A quantum dot of 24 unit cubes in four layers

Layer 1:
· · · · ·
· · · · ·
· · · · ·
A B C D ·
E · · · ·

Layer 2:
· · · · ·
· F G · ·
· H I J ·
· · K L M
· · N · ·

Layer 3:
· · O · ·
· P Q · ·
· · R S ·
· · T U ·
· · · · ·

Layer 4:
· · · · ·
· · · · ·
· · V W ·
· · X · ·
· · · · ·

Layers are stacked along z, with x to the right and y up the page. Bound the lowest eigenvalue λ of the continuum −∇² in the union of A to X, with ψ = 0 on its surface. Is the seven-point finite-difference eigenvalue a bound here?

Bounds are rounded outwards (lower ones down, upper ones up). Gaps come from the printed bounds.

Enlarging the dot lowers λ, so the enclosing 5×5×4 box gives λ ≥ π²(1/25 + 1/25 + 1/16) ≥ 1.406. The ball of the same volume 24, with a radius just under 1.7895, lies lower too (Faber–Krahn), so λ ≥ π²/1.7895² ≥ 3.082. Along a wall-to-wall chord of length ℓ, the kinetic energy is at least π²/ℓ² per unit probability. Summed over the axis-parallel chords through a point, 1/ℓ² is 1/16 + 1/16 + 1/9 = 17/72 in K; 1/16 + 1/9 + 1/9 = 41/144 in I; 1/16 + 1/16 + 1/4 = 3/8 in T; 1/16 + 1/9 + 1/4 = 61/144 in R; 1/9 + 1/9 + 1/4 = 17/36 in J and L; 1/16 + 1/4 + 1/4 = 9/16 in G and Q; and no less in A, B, C, D, E, F, H, M, N, O, P, S, U, V, W and X. So λ ≥ 17π²/72 ≥ 2.330.

A plane section, which costs at least its own lowest level (certified separately), can replace two of the chords. Each cube then pays for its section and for the chord normal to it.

normal | sections and their lower bounds | a cheapest cube | λ ≥
x | CGIKNOQRTVX 2.58; DJLSUW 4.49; FHP 9.58; AE 12.33; B, M 19.73 | C: 2.58 + π²/16 | 3.19
y | ABCDKLMTUX 3.14; HIJRSVW 3.47; FGPQ 4.93; E, N, O 19.73 | K: 3.14 + π²/16 | 3.75
z | FGHIJKLMN 3.54; OPQRSTU 4.65; ABCDE 9.31; VWX 9.58 | K: 3.54 + π²/16 | 4.15

The inscribed 2×2×2 box IJKLRSTU gives λ ≤ 3π²/4 ≤ 7.403. A better trial state mixes the normalized ground states of four boxes, each extended by zero: u₁ on IJKLRSTU (2×2×2, level 7.403), u₂ on CDKLTU (2×1×3, level 13.44), u₃ on GIKQRT (1×3×2, level 13.44) and u₄ on IJRSVW (2×1×3, level 13.44). Where they overlap, (∫uᵢuⱼ, ∫∇uᵢ·∇uⱼ) is (0.486, 2.94) for u₁u₂, u₁u₃ and u₁u₄; (0.174, 0.812) for u₂u₃; (0.348, 1.63) for u₃u₄. These are rounded to the safe side, and ψ = 10u₁ + u₂ + u₃ + u₄ has ∫ψ² ≥ 133.204 and ∫|∇ψ|² ≤ 961.904, so λ ≤ 7.222.

Hersch's method gives each shared face its own number p, and adds p∫ψ² over that face to the energy on one side and −p∫ψ² on the other, which changes nothing in total. Each cube then separates into intervals with these Robin coefficients at their ends (∞ at walls), and λ is at least the lowest cube's level. The table gives each interval's two coefficients and its ground state, with rounded constants and coordinates measured within the cube, and adds up the exact levels, each rounded down.

cube | x ends: ground state | y | z | level ≥
A | (∞, −3.2): sinh(3.19x) | (3.7, ∞): sin(2.54(1−y)) | (∞, ∞): sin(πz) | −10.18 + 6.45 + 9.86 = 6.13
B | (3.2, −3.7): cosh(3.70x + 1.3) | (∞, ∞): sin(πy) | (∞, ∞): sin(πz) | −13.70 + 9.86 + 9.86 = 6.02
C | (3.7, 0): cos(1.25(1−x)) | (∞, ∞): sin(πy) | (∞, −2.4): sinh(2.36z) | 1.55 + 9.86 − 5.56 = 5.85
D | (0, ∞): cos(πx/2) | (∞, ∞): sin(πy) | (∞, −2.6): sinh(2.57z) | 2.46 + 9.86 − 6.61 = 5.71
E | (∞, ∞): sin(πx) | (∞, −3.7): sinh(3.70y) | (∞, ∞): sin(πz) | 9.86 − 13.66 + 9.86 = 6.06
F | (∞, −1.2): sinh(0.790x) | (0, ∞): cos(πy/2) | (∞, 0.8): sin(1.96z) | −0.63 + 2.46 + 3.83 = 5.66
G | (1.2, ∞): sin(2.09(1−x)) | (−1.3, ∞): sinh(0.978(1−y)) | (∞, −0.1): sin(1.50z) | 4.37 − 0.96 + 2.26 = 5.67
H | (∞, −2.6): sinh(2.57x) | (∞, 0): sin(πy/2) | (∞, ∞): sin(πz) | −6.61 + 2.46 + 9.86 = 5.71
I | (2.6, 0.3): sin(1.32x + 0.47) | (0.2, 1.3): cos(1.07y − 0.19) | (∞, 0.2): sin(1.69z) | 1.75 + 1.14 + 2.85 = 5.74
J | (−0.3, ∞): sin(1.35(1−x)) | (−0.4, ∞): sin(1.26(1−y)) | (∞, −0.1): sin(1.50z) | 1.82 + 1.59 + 2.26 = 5.67
K | (∞, 0.3): sin(1.74x) | (3.7, −0.2): sin(1.10y + 0.29) | (2.4, 0.1): sin(1.19z + 0.46) | 3.03 + 1.21 + 1.42 = 5.66
L | (−0.3, 3.7): sin(1.02(1−x) + 0.27) | (∞, 0.4): sin(1.79y) | (2.6, 0.1): sin(1.22z + 0.44) | 1.03 + 3.20 + 1.47 = 5.70
M | (−3.7, ∞): sinh(3.70(1−x)) | (∞, ∞): sin(πy) | (∞, ∞): sin(πz) | −13.66 + 9.86 + 9.86 = 6.06
N | (∞, ∞): sin(πx) | (∞, −3.7): sinh(3.70y) | (∞, ∞): sin(πz) | 9.86 − 13.66 + 9.86 = 6.06
O | (∞, ∞): sin(πx) | (−3.7, ∞): sinh(3.70(1−y)) | (∞, ∞): sin(πz) | 9.86 − 13.66 + 9.86 = 6.06
P | (∞, −2.2): sinh(2.14x) | (∞, ∞): sin(πy) | (−0.8, ∞): sin(0.759(1−z)) | −4.58 + 9.86 + 0.57 = 5.85
Q | (2.2, ∞): sin(2.33(1−x)) | (−1.6, 3.7): sinh(1.54(1−y) + 0.44) | (0.1, ∞): sin(1.63(1−z)) | 5.41 − 2.38 + 2.66 = 5.69
R | (∞, 0.6): sin(1.88x) | (0.3, 1.6): cos(1.18y − 0.25) | (−0.2, 1.7): sin(0.871(1−z) + 0.47) | 3.53 + 1.39 + 0.75 = 5.67
S | (−0.6, ∞): sin(1.05(1−x)) | (0.5, ∞): sin(1.84(1−y)) | (0.1, 2.1): sin(1.15(1−z) + 0.50) | 1.10 + 3.37 + 1.33 = 5.80
T | (∞, 0.2): sin(1.69x) | (∞, −0.3): sin(1.35y) | (−0.1, 2): sin(1.01(1−z) + 0.47) | 2.85 + 1.82 + 1.01 = 5.68
U | (−0.2, ∞): sin(1.43(1−x)) | (∞, −0.5): sin(1.17y) | (−0.1, ∞): sin(1.50(1−z)) | 2.05 + 1.35 + 2.26 = 5.66
V | (∞, 0.9): sin(1.99x) | (1.1, ∞): sin(2.06(1−y)) | (−1.7, ∞): sinh(1.55(1−z)) | 3.97 + 4.24 − 2.42 = 5.79
W | (−0.9, ∞): sin(0.542(1−x)) | (∞, ∞): sin(πy) | (−2.1, ∞): sinh(2.03(1−z)) | 0.29 + 9.86 − 4.12 = 6.03
X | (∞, ∞): sin(πx) | (∞, −1.1): sinh(0.553y) | (−2, ∞): sinh(1.92(1−z)) | 9.86 − 0.31 − 3.67 = 5.88

Hence λ ≥ 5.66, set by F, K and U, which beats the planes' 4.15. Subdividing tightens this. Each row below uses the optimal p on its grid for the lower bound, and Rayleigh–Ritz with piecewise triquadratic functions for the upper one. Graded parts grow as 1:3:5 from both ends.

parts per side | numbers p | functions | lower | upper | gap/upper | time
1 | 34 | 71 | 5.72 | 6.50 | 12% | 10 ms
2 equal | 424 | 991 | 5.95 | 6.37 | 6.6% | 70 ms
4 equal | 4000 | 9983 | 6.13 | 6.33 | 3.2% | 0.9 s
4 graded | 4000 | 9983 | 6.18 | 6.32 | 2.2% | 1.1 s
6 graded | 14184 | 36191 | 6.238 | 6.306 | 1.1% | 11 s

On a box, the seven-point Laplacian always underestimates λ. On this region it gives, in floating point:

spacing | inner points | eigenvalue | verdict
1/2 | 71 | 6.511 | too high
1/3 | 353 | 6.502 | too high
1/4 | 991 | 6.466 | too high
1/6 | 3911 | 6.414 | too high
1/8 | 9983 | 6.384 | too high

So it is not a lower bound here.